A particle in a convex octagon

The vertices are A(6, 0), B(9, 1), C(9, 7), D(8, 9), E(6, 9), F(5, 8), G(0, 2) and H(0, 1). Bound the lowest eigenvalue λ of the continuum −∇² with hard walls.

Bounds are rounded outwards (lower ones down, upper ones up), and mean energies are rounded up. Gaps and errors come from the printed bounds.

Each side has a linear function d that vanishes on it, and a point's distance from it is d/|∇d|.

side | function | length | value at (6, 4) | length/distance
AB | d₁ = 3y + 6 − x | √10 | 12 | 5/6
BC | d₂ = 9 − x | 6 | 3 | 2
CD | d₃ = 25 − 2x − y | √5 | 9 | 5/9
DE | d₄ = 9 − y | 2 | 5 | 2/5
EF | d₅ = x + 3 − y | √2 | 5 | 2/5
FG | d₆ = 6x + 10 − 5y | √61 | 26 | 61/26
GH | d₇ = x | 1 | 6 | 1/6
HA | d₈ = x + 6y − 6 | √37 | 24 | 37/24

The area is S = 55, the perimeter P = 29.706, and the last column adds up to Q = 8.2434. As 41d₂ + 6d₆ + 5d₈ = 399, the inradius is R ≤ 399/(41 + 6√61 + 5√37) ≤ 3.374. With j = 2.4048255… the first zero of J₀, the classical inequalities for convex regions give:

name | inequality | bound
Hersch | λ ≥ (π/2R)² | 0.2167
Makai | λ ≥ (πP/4S)² | 0.1799
Faber–Krahn | λ ≥ πj²/S | 0.3303
Pólya–Szegő | λ ≤ j²Q/2S | 0.4334
Pólya | λ ≤ (πP/2S)² | 0.7198

Next, |∇ψ|² = (7/40)(∂xψ + 2∂yψ)² + (5/72)(3∂xψ − 2∂yψ)² + (1/45)(3∂xψ + ∂yψ)². The longest chords in these directions are (56/13)×(1, 2) (between D and (48/13, 5/13)), (59/28)×(3, −2) (between B and (75/28, 73/14)) and 3×(3, 1) (between H and (9, 4)). On a chord t×v, the squared derivative along v costs at least π²/t², so λ ≥ π²(169/17920 + 490/31329 + 1/405) ≥ 0.2718.

Barta's bound is the infimum of −∇²φ/φ for a positive φ. With φ = d₁^0.4 d₂^0.9 d₃^0.1 d₄^0.2 d₅^0.4 d₆^0.6 d₇^0.5 d₈^0.6 that ratio is

2.4/d₁² + 0.09/d₂² + 0.45/d₃² + 0.16/d₄² + 0.48/d₅² + 14.64/d₆² + 0.25/d₇² + 8.88/d₈² − 0.72/(d₁d₂) + 0.08/(d₁d₃) + 0.48/(d₁d₄) + 1.28/(d₁d₅) + 10.08/(d₁d₆) + 0.4/(d₁d₇) − 8.16/(d₁d₈) − 0.36/(d₂d₃) + 0.72/(d₂d₅) + 6.48/(d₂d₆) + 0.9/(d₂d₇) + 1.08/(d₂d₈) − 0.04/(d₃d₄) + 0.08/(d₃d₅) + 0.84/(d₃d₆) + 0.2/(d₃d₇) + 0.96/(d₃d₈) − 0.16/(d₄d₅) − 1.2/(d₄d₆) + 1.44/(d₄d₈) − 5.28/(d₅d₆) − 0.4/(d₅d₇) + 2.4/(d₅d₈) − 3.6/(d₆d₇) + 17.28/(d₆d₈) − 0.6/(d₇d₈).

Exact Bernstein coefficients on 29 triangles show it to be at least 0.271. At (5.3, 3.6), where d = (11.5, 3.7, 10.8, 5.4, 4.7, 23.8, 5.3, 20.9), it is 0.2723. This bound is below Faber–Krahn's.

Crouzeix–Raviart elements prove λ₂ ≥ 0.796, so Temple's bound is mean − variance/(0.796 − mean). The trial states are d₁d₂d₃d₄d₅d₆d₇d₈ times a polynomial. The mean energy and variance below belong to the polynomial that is best for Temple, and Rayleigh's upper bound has its own.

degree | terms | mean | variance | Temple | Rayleigh | gap/Rayleigh | time
0 | 1 | 0.4453 | 0.13125 | 0.0710 | 0.4453 | 84% | 9 ms
1 | 3 | 0.4452 | 0.12522 | 0.0882 | 0.4334 | 80% | 10 ms
2 | 6 | 0.42964 | 0.115931 | 0.1131 | 0.4069 | 72% | 10 ms
4 | 15 | 0.4321 | 0.09616 | 0.1678 | 0.3946 | 57% | 20 ms
6 | 28 | 0.4264 | 0.08006 | 0.2097 | 0.3902 | 46% | 40 ms
8 | 45 | 0.42217 | 0.06534 | 0.2473 | 0.3884 | 36% | 60 ms

Lehmann–Goerisch with 1251 quintic finite-element functions gives 0.3867523 ≤ λ ≤ 0.3867525. Measured from the latter, Temple's error at degree 8 is about 85 times Rayleigh's. At F, with 174.8°, ψ grows as r^1.03, but these polynomials as r².